4 to 34 fermions held together by a power-law potential

N identical fermions move in the three-dimensional continuum at zero total momentum, with H = Σpᵢ²/2m + Σv(rᵢⱼ) over all pairs and v(r) = −1/√r. Units are ħ = m = 1. They have two spin states. Bound the bottom E of the spectrum when these hold 3 + 1, 4 + 1, 8 + 2 or 20 + 14 particles.

Bounds are rounded outwards (lower ones down, upper ones up), with each boson energy in the summary rounded up. Gaps come from the printed numbers.

Pairs. At zero total momentum H is the sum over pairs of ap² + v with a = 2/N (Hall–Post), so an even pair is above that operator's lowest even level, and an odd pair above its lowest odd one (0 if there is none). Even pairs outnumber odd ones by at most Σ(column − row) over the Young diagram whose columns are the spin populations.
Stars. H is also half the sum, over each choice of a central particle, of the others moving independently around it in ap² + v with a = 1/(N − 1) (Lévy-Leblond). They must fill its levels by Pauli's rule. Let Fₙ be the sum of the lowest n states; labels such as 1p count the levels within a partial wave. A spin state with n particles then contributes [(N − n)Fₙ + nFₙ₋₁]/2.
Upper bounds come from determinants of oscillator orbitals, the lowest being exp(−r²/2s), filled in the order x, y, z, xx, xy, xz, yy, …. With Q quanta, their internal kinetic energy is (Q + (3/2)(N − 1))/2s, and their potential energy is a sum of Talmi integrals Iₖ, the means of v in the densities r²ᵏ exp(−r²/2s). As v is concave in r², any tangent α + λr² lies above it, and that solvable problem bounds E from the same side (envelope theory).

N = 3 + 1. At a = 1/2 the even and odd levels are at least −0.5519 and −0.3612. The diagram gives −2, so at least 4 of the 6 pairs are odd, and E ≥ 2 × (−0.5519) + 4 × (−0.3612) ≥ −2.549. At a = 1/3 the lowest states are at or above −0.6318 (1s) and −0.4134 (1p ×3), so E ≥ 0.5 F₃ + 1.5 F₂ + 1.5 F₁ = 0.5 × (−1.4586) + 1.5 × (−1.0452) + 1.5 × (−0.6318) ≥ −3.245. The determinant has Q = 2 and ⟨H⟩ = 3.25/s + 2I₀ + 4I₁. At s = 4.01, I₀, I₁, … ≈ −0.60776, −0.50647, so ⟨H⟩ ≈ 0.8105 − 3.2414 and E ≤ −2.430. The tangent at r = 4.45 has α ≈ −0.5926 and λ ≈ 0.005985, so E ≤ 6α + 6.5√(8λ) ≤ −2.133.

N = 4 + 1. At a = 2/5 the even and odd levels are at least −0.5946 and −0.3890. The diagram gives −5, so on average at least 7.5 of the 10 pairs are odd, and E ≥ 2.5 × (−0.5946) + 7.5 × (−0.3890) ≥ −4.404. At a = 1/4 the lowest states are at or above −0.6954 (1s) and −0.4550 (1p ×3), so E ≥ 0.5 F₄ + 2 F₃ + 2 F₁ = 0.5 × (−2.0604) + 2 × (−1.6054) + 2 × (−0.6954) ≥ −5.632. The determinant has Q = 3 and ⟨H⟩ = 4.5/s + (5/2)I₀ + (15/2)I₁. At s = 3.2, I₀, I₁, … ≈ −0.64303, −0.53586, so ⟨H⟩ ≈ 1.4063 − 5.6265 and E ≤ −4.220. The tangent at r = 4.03 has α ≈ −0.6227 and λ ≈ 0.007668, so E ≤ 10α + 9√(10λ) ≤ −3.734.

N = 8 + 2. At a = 1/5 the even and odd levels are at least −0.7491 and −0.4901. The diagram gives −27, so at least 36 of the 45 pairs are odd, and E ≥ 9 × (−0.7491) + 36 × (−0.4901) ≥ −24.39. At a = 1/9 the lowest states are at or above −0.9112 (1s), −0.5962 (1p ×3), −0.5475 (2s) and −0.4608 (1d ×5), so E ≥ F₈ + 4 F₇ + 4 F₂ + F₁ = 1 × (−4.6297) + 4 × (−4.1689) + 4 × (−1.5074) + 1 × (−0.9112) ≥ −28.25. The determinant has Q = 12 and ⟨H⟩ = 12.75/s + (55/8)I₀ + (259/8)I₁ − (83/8)I₂ + (129/8)I₃. At s = 1.86, I₀, I₁, … ≈ −0.73645, −0.61370, −0.55233, −0.51288, so ⟨H⟩ ≈ 6.855 − 27.471 and E ≤ −20.61. The tangent at r = 3.46 has α ≈ −0.6720 and λ ≈ 0.01123, so E ≤ 45α + 25.5√(20λ) ≤ −18.15.

N = 20 + 14. At a = 1/17 the even and odd levels are at least −1.127 and −0.737. The diagram gives −267, so at least 414 of the 561 pairs are odd, and E ≥ 147 × (−1.127) + 414 × (−0.737) ≥ −470.8. At a = 1/33 the lowest states are at or above −1.406 (1s), −0.920 (1p ×3), −0.845 (2s), −0.711 (1d ×5), −0.673 (2p ×3), −0.634 (3s) and −0.591 (1f ×7), so E ≥ 7 F₂₀ + 10 F₁₉ + 10 F₁₄ + 7 F₁₃ = 7 × (−14.765) + 10 × (−14.174) + 10 × (−11.219) + 7 × (−10.585) ≥ −431.4. The determinant has Q = 72 and ⟨H⟩ ≈ 60.75/s − 376.18/s^(1/4). At s = 0.558, ⟨H⟩ ≈ 108.9 − 435.2 and E ≤ −326.3. The tangent at r = 2.17 has α ≈ −0.8486 and λ ≈ 0.03604, so E ≤ 561α + 121.5√(68λ) ≤ −285.8.

Summary. The first bound puts every pair in the even level. The gap is between the best lower bound and the upper one, relative to the size of the lower bound.
N | no Pauli rule | parity | stars | upper bound | gap
3 + 1 | −3.312 | −2.549 | −3.245 | −2.430 | 4.7% (parity)
4 + 1 | −5.946 | −4.404 | −5.632 | −4.220 | 4.2% (parity)
8 + 2 | −33.71 | −24.39 | −28.25 | −20.61 | 15% (parity)
20 + 14 | −632.3 | −470.8 | −431.4 | −326.3 | 24% (stars)
Subtracting the energy of a Gaussian state of as many bosons proves that antisymmetry costs at least −2.549 + 3.215 = 0.666 for N = 4, −4.404 + 5.772 = 1.368 for N = 5, −24.39 + 32.72 = 8.33 for N = 10 and −431.4 + 613.5 = 182.1 for N = 34.